Bounds from closed walks for the mass-imbalanced Hubbard model on a chain with four-rings and four sites per cell at n = 1

Spin-½ electrons move on an infinite one-dimensional lattice with sites A, B, C and D in each cell. Each cell's bonds, with the far end's cell offset in brackets, are of four types:
  α: A–C
  β: A–D, B–C
  γ: B–D
  δ: B–B(1), D–D(1)
Coordination numbers are 2 for A and C, and 4 for B and D.

  H = Σ_bonds [−t↑ T↑_ij − t↓ T↓_ij] + Σ_sites U d_i,

with T↑_ij = c†_i↑ c_j↑ + h.c., T↓_ij = c†_i↓ c_j↓ + h.c., n_i = n_i↑ + n_i↓ and d_i = n_i↑ n_i↓. Here t↑ = 1, t↓ = 0.5 and U = 6. There is n = 1 electron per site, with any magnetization, and e is the ground-state energy per site. What do closed walks prove about e and ⟨d⟩?

Bounds are rounded outwards (lower ones down, upper ones up). Gaps come from the printed bounds, as does the percentage after “at least”, which is rounded down.

The Langer–Mattis bound. The lattice is bipartite, so averaging over particle–hole conjugation makes every ⟨n_iσ⟩ = ½. Then b_iσ = (2n_i,−σ − 1)c_iσ has {b, b†} = 1 and ⟨{c, b†}⟩ = 0, so c and b obey Pauli's principle as two orbitals would. Since d = (c†b + b†c)/4 + n_σ/2, H is quadratic in them apart from U/4 per site, and a level ε of the spin-up hopping matrix gives the block [[ε, 1], [1, 0]] for spin up and 0.5 times that for spin down, with U shared in the ratio of the hoppings. Filling the negative levels gives
  e ≥ 1.5 − avg √(0.5625ε² + 2.25),
where avg is the mean over that matrix's spectrum. The Fermi sea of the mean hopping in a staggered magnetic field ±Δ has ⟨d_i⟩ = ¼ − m_i², m_i being its staggered shift of ⟨n_i↑⟩. With |U|m² ≥ 2Δm − Δ²/|U|,
  e ≤ 1.5 + Δ²/6 − avg √(0.5625ε² + Δ²).

At wave number k the levels solve ε⁴ + (4 cos k)ε³ − (2 − 2 cos 2k)ε² − (8 cos k)ε − 2 − 2 cos 2k = 0. Let w count the walks of j steps to each site. Then Σw², averaged over the start, is M_2j = avg ε^2j.
  From A (and likewise C), by j:
    1: 1 on C, D. Σw² = 2.
    2: 2 on A, B; 1 on D(−1), D(1). Σw² = 10.
    3: 6 on D; 4 on C; 3 on B(−1), B(1); 1 on D(−2), A(−1), A(1), D(2). Σw² = 74.
    4: 16 on B; 11 on D(−1), D(1); 10 on A; 4 on B(−2), C(−1), C(1), B(2); 1 on D(−3), A(−2), A(2), D(3). Σw² = 666.
    5: 48 on D; 35 on B(−1), B(1); 26 on C; 17 on D(−2), D(2); 15 on A(−1), A(1); 5 on B(−3), C(−2), C(2), B(3); 1 on D(−4), A(−3), A(3), D(4). Σw² = 6562.
    6: 144 on B; 115 on D(−1), D(1); 74 on A; 62 on B(−2), B(2); 50 on C(−1), C(1); 24 on D(−3), D(3); 22 on A(−2), A(2); 6 on B(−4), C(−3), C(3), B(4); 1 on D(−5), A(−4), A(4), D(5). Σw² = 67618.
  From B (and likewise D), by j:
    1: 1 on B(−1), C, D, B(1). Σw² = 4.
    2: 4 on B; 2 on D(−1), A, D(1); 1 on B(−2), C(−1), C(1), B(2). Σw² = 32.
    3: 10 on D; 8 on B(−1), B(1); 6 on C; 3 on D(−2), A(−1), A(1), D(2); 1 on B(−3), C(−2), C(2), B(3). Σw² = 304.
    4: 32 on B; 24 on D(−1), D(1); 16 on A; 13 on B(−2), B(2); 11 on C(−1), C(1); 4 on D(−3), A(−2), A(2), D(3); 1 on B(−4), C(−3), C(3), B(4). Σw² = 3080.
    5: 96 on D; 80 on B(−1), B(1); 48 on C; 45 on D(−2), D(2); 35 on A(−1), A(1); 19 on B(−3), B(3); 17 on C(−2), C(2); 5 on D(−4), A(−3), A(3), D(4); 1 on B(−5), C(−4), C(4), B(5). Σw² = 32224.
    6: 304 on B; 256 on D(−1), D(1); 161 on B(−2), B(2); 144 on A; 115 on C(−1), C(1); 74 on D(−3), D(3); 62 on A(−2), A(2); 26 on B(−4), B(4); 24 on C(−3), C(3); 6 on 4 sites; 1 on 4 sites. Σw² = 343808.
So M_2 = (2 × 2 + 2 × 4)/4 = 3, M_4 = (2 × 10 + 2 × 32)/4 = 21, M_6 = (2 × 74 + 2 × 304)/4 = 189, M_8 = (2 × 666 + 2 × 3080)/4 = 1873, M_10 = 19393 and M_12 = 205713.

In x = ε², the square root has negative even derivatives and positive odd ones. So Gauss's quadrature overestimates its mean, and Radau's, with an extra node at x = 0, underestimates it.
  One Gauss node, at M_2: e ≥ 1.5 − √(0.5625 × 3 + 2.25) ≥ −0.4844.
  One Radau node, at M_4/M_2 = 7 with weight M_2²/M_4 = 3/7, and Δ = 2.8: 1.5 + 98/75 − (4/7) × 2.8 − (3/7)√(0.5625 × 7 + 7.84) gives e ≤ −0.2641.
More nodes are zeros of the orthogonal polynomials P_(j+1) = εP_j − a_j P_(j−1), with a_j = 3, 4, 3.5, 109/42, 5956/2289, 570920/162301. Each sum is of weight × square root, and its bound is certified from unrounded values.
  Gauss, to M_6: 2x² − 21x + 21 = 0 at 1.11932 and 9.38068; 0.77235 × 1.69694 + 0.22765 × 2.74347 ≈ 1.93518, so e ≥ −0.4352.
  Radau, to M_8, Δ = 2.8: 21x² − 275x + 602 = 0 at 2.77871 and 10.31652; 0.36213 × 2.80000 + 0.47502 × 3.06644 + 0.16285 × 3.69365 ≈ 3.07210, so e ≤ −0.2654.
  Gauss, to M_10: 327x³ − 5133x² + 18308x − 8934 = 0 at 0.578290, 4.412878 and 10.706080; 0.589345 × 1.604770 + 0.276062 × 2.175372 + 0.134593 × 2.876138 ≈ 1.933409, so e ≥ −0.4335.
  Radau, to M_12, Δ = 2.8: 4467x³ − 85833x² + 455868x − 572494 = 0 at 1.82105, 6.40361 and 10.99025; 0.28493 × 2.80000 + 0.45559 × 2.97730 + 0.14856 × 3.38261 + 0.11092 × 3.74460 ≈ 3.07210, so e ≤ −0.2654.
Walks of 16, 24 or 32 steps give −0.4333 ≤ e ≤ −0.2654, in <0.1 s. By Radau's rule the lower formula is at most −0.4332.

Anderson's bound instead spreads one cell of H − μN over equivalent terms of an operator h on the sites B0 A1 B1 C1 D1 B2, numbered from 1, and takes its lowest level over all particle numbers. Sites are named by position, so B1 is site B of cell 1. The best weights, at μ = 3, round to
  h = −0.5 T↓_24 − 0.23 T↓_25 − 0.77 T↓_34 − 0.5 T↓_35 − (T↓_13 + T↓_36)/2 − T↑_24 − 0.48 T↑_25 − 1.52 T↑_34 − T↑_35 − 2(T↑_13 + T↑_36)/2 + 4.45 d_2 + 7.55 d_4 + 0.71(d_1 + d_6)/2 + 11.1 d_3 + 0.19 d_5 − 2.23 n_2 − 3.77 n_4 − 0.36(n_1 + n_6)/2 − 5.55 n_3 − 0.09 n_5.
With 0, 1, 2, … electrons the lowest levels are about 0.00, −6.83, −10.53, −12.76, −13.32, −13.45, −13.554, −13.45, −13.32, −12.76, −10.53, −6.83, 0.00. The proved minimum gives e ≥ [−13.5540 + 3 × 4]/4 = −0.3885.
Below, U varies, and the best bounds' gap is relative to |upper bound|.
U | Langer–Mattis | cluster | upper bound | gap
1.5 | −0.7971 | −0.8460 | −0.7049 | 13%
3 | −0.6299 | −0.6292 | −0.4687 | 34%
6 | −0.4333 | −0.3885 | −0.2654 | 46%
12 | −0.2569 | −0.2020 | −0.1383 | 46%
24 | −0.1371 | −0.0987 | −0.0700 | 41%
The cluster is better at U = 3, 6, 12 and 24. At large U the two formulas tend to −3.375/|U| and −1.6875/|U|.

At U = 6, a matrix-product state of bond dimension 100 improves the upper bound to −0.3223, so at least 33% of the gap between the two 32-step bounds lies on the upper side. Thus −0.3885 ≤ e ≤ −0.3223. The lower bound comes from the cluster, as worked above. Since e is concave in U with slope ⟨d⟩, the chord to U = 12 gives ⟨d⟩ ≥ (−0.2020 + 0.3223)/6 ≥ 0.020, and that to U = 3 gives ⟨d⟩ ≤ (−0.3223 + 0.6292)/3 ≤ 0.103. Uncertified, the lower formula's slope is 0.047, and the best trial state has 0.044.